Periodic minorants for the fluxonium potential 0.125φ² + 10 cos φ − 5 cos 2φ

A Josephson junction shunted by an inductor, at half a flux quantum, has H = 4n² + V in units of its charging energy, with V = 0.125φ² + 10 cos φ − 5 cos 2φ. Here n = −i d/dφ, and φ runs over the whole line. Bound the two lowest levels, E₀ and E₁.

Bounds, including those on π² and E₁ − E₀, are rounded outwards (lower ones down, upper ones up). Gaps come from the printed numbers.

Replacing the cosines by −15 leaves an oscillator of frequency √2, so E₀ ≥ −14.30 and E₁ ≥ −12.88. To do better, take a whole number M, put z = cos(φ/M), and keep the first J of the positive terms in φ² = M²[2(1 − z) + (1/3)(1 − z)² + (4/45)(1 − z)³ + …], for |φ| ≤ πM. Neumann cuts at ±πM only lower the levels, so in each parity the lesser of the inner level and the least V outside is a lower bound. With M = 4, V > 4.6 outside, as π² > 9.8, and J = 1 gives V ≥ −640z⁸ + 1280z⁶ − 720z⁴ + 80z² − 4z + 9 inside. The inner problem's lowest even and odd states ψ have the sign of a factor G, so μₜ = ∫zᵗGψ dφ are moments of a positive measure (Handy and Bessis). Write (H − E)Gh(z) = GR, with primes for d/dz. Then ∫GRψ dφ = 0 is their recursion.
For E₀, with G = 1 and μ₀ = 1:
  R = (0.25z² − 0.25)h″ + 0.25zh′ + (−640z⁸ + 1280z⁶ − 720z⁴ + 80z² − 4z + 9 − E)h
  −640μₜ₊₈ + 1280μₜ₊₆ − 720μₜ₊₄ + 80μₜ₊₂ − 4μₜ₊₁ + [0.25(t² + 36) − E]μₜ − 0.25t(t − 1)μₜ₋₂ = 0
  μ₈ = (9 − E − 4μ₁ + 80μ₂ − 720μ₄ + 1280μ₆)/640
  μ₉ = (37μ₁ − 4Eμ₁ − 16μ₂ + 320μ₃ − 2880μ₅ + 5120μ₇)/2560
  μ₁₀ = (35 − 4E − 16μ₁ + 340μ₂ − 2Eμ₂ − 8μ₃ − 2720μ₄ + 3680μ₆)/1280
At E = −11,
  h = z⁴ − 3z³ + 3.2z² − 1.446z + 0.247
  h′ = 4z³ − 9z² + 6.4z − 1.446
  h″ = 12z² − 18z + 6.4
  R = −640z¹² + 1920z¹¹ − 768z¹⁰ − 2914.56z⁹ + 3217.92z⁸ + 309.12z⁷ − 1907.84z⁶ + 797.12z⁵ + 114.16z⁴ − 195.23z³ + 89.744z² − 25.7695z + 3.34
R is positive for −1 < z < 1, with minimum 3.2×10⁻⁴ at z ≈ 0.715. As h > 0 too, the local energy E + R/h exceeds E, and E₀ > −11 (Barta).
For E₁, with G = sin(φ/8) and μ₀ = 1:
  R = (0.25z² − 0.25)h″ + (0.5z + 0.25)h′ + (−640z⁸ + 1280z⁶ − 720z⁴ + 80z² − 4z + 9.0625 − E)h
  −640μₜ₊₈ + 1280μₜ₊₆ − 720μₜ₊₄ + 80μₜ₊₂ − 4μₜ₊₁ + [0.0625(4t² + 4t + 145) − E]μₜ + 0.25tμₜ₋₁ − 0.25t(t − 1)μₜ₋₂ = 0
  μ₈ = (145 − 16E − 64μ₁ + 1280μ₂ − 11520μ₄ + 20480μ₆)/10240
  μ₉ = (4 + 153μ₁ − 16Eμ₁ − 64μ₂ + 1280μ₃ − 11520μ₅ + 20480μ₇)/10240
  μ₁₀ = (282 − 32E − 120μ₁ + 2729μ₂ − 16Eμ₂ − 64μ₃ − 21760μ₄ + 29440μ₆)/10240
At E = −8.6,
  h = z⁸ + 10z⁷ − 20z⁶ + 18z⁴ − 11.3z³ + 2.73z² − 0.5z + 0.127
  h′ = 8z⁷ + 70z⁶ − 120z⁵ + 72z³ − 33.9z² + 5.46z − 0.5
  h″ = 56z⁶ + 420z⁵ − 600z⁴ + 216z² − 67.8z + 5.46
  R = −640z¹⁶ − 6400z¹⁵ + 14080z¹⁴ + 12800z¹³ − 37840z¹² + 32z¹¹ + 35772.8z¹⁰ − 13348z⁹ − 11151.2175z⁸ + 7894.625z⁷ − 922.79z⁶ − 751z⁵ + 730.085z⁴ − 266.40625z³ + 1.998625z² + 8.72575z + 0.7531375
R is positive for −1 < z < 1, with minimum 9.7×10⁻⁴ at z ≈ 0.458. Also h > 0, so E₁ > −8.6.

The table has the best bounds found for other M and J too, each with an exactly checked h. Diagonalization guides the choice of M, E and the highest moment, and the times leave out the lower orders run first. The gap is from E₀'s lower bound to its best upper bound, which is given below, relative to E₁ − E₀ ≈ 0.00230.

M | J | highest moment in either parity | E₀ ≥ | E₁ ≥ | gap | seconds
4 | 1 | 40 | −6.882 | −6.880 | 31 | 2
4 | 2 | 40 | −6.8178 | −6.8154 | 3.1 | 2
5 | 1 | 48 | −6.857 | −6.855 | 20 | 4
5 | 3 | 56 | −6.81092 | −6.80862 | 0.11 | 8
6 | 4 | 80 | −6.8106656 | −6.8083695 | 0.0027 | 23
7 | 8 | 80 | −6.81065965 | −6.808362104 | 1.1×10⁻⁴ | 36

For M = 5 and J = 3 the potential is (−184320z¹⁰ + 460800z⁸ − 403200z⁶ + 11520z⁵ + 144000z⁴ − 14420z³ − 17865z² + 2940z + 905)/72. Moments up to z¹², z¹⁶, z²⁰, z²⁴, z³², z⁴⁰, z⁴⁸ and z⁵⁶ give E₀ ≥ −13.7, −9.1, −8.4, −7.36, −6.837, −6.8130, −6.81096 and −6.81092.

From above, a Gaussian of variance v, and φ times it, have the energies
  1/v + 0.125v + 10 exp(−0.5v) − 5 exp(−2v)
  3/v + 0.375v + 10(1 − v) exp(−0.5v) − 5(1 − 4v) exp(−2v)

oscillator states of each parity | v | E₀ ≤ | E₁ ≤
1 | 6 | 1.42 | 0.27
4 | 0.8 | −6.61 | −6.60
12 | 0.6 | −6.8106560 | −6.8083559
45 | 1 | −6.81065939 | −6.808362013

So the best bounds put the transition energy E₁ − E₀ in [0.002297286, 0.002297637].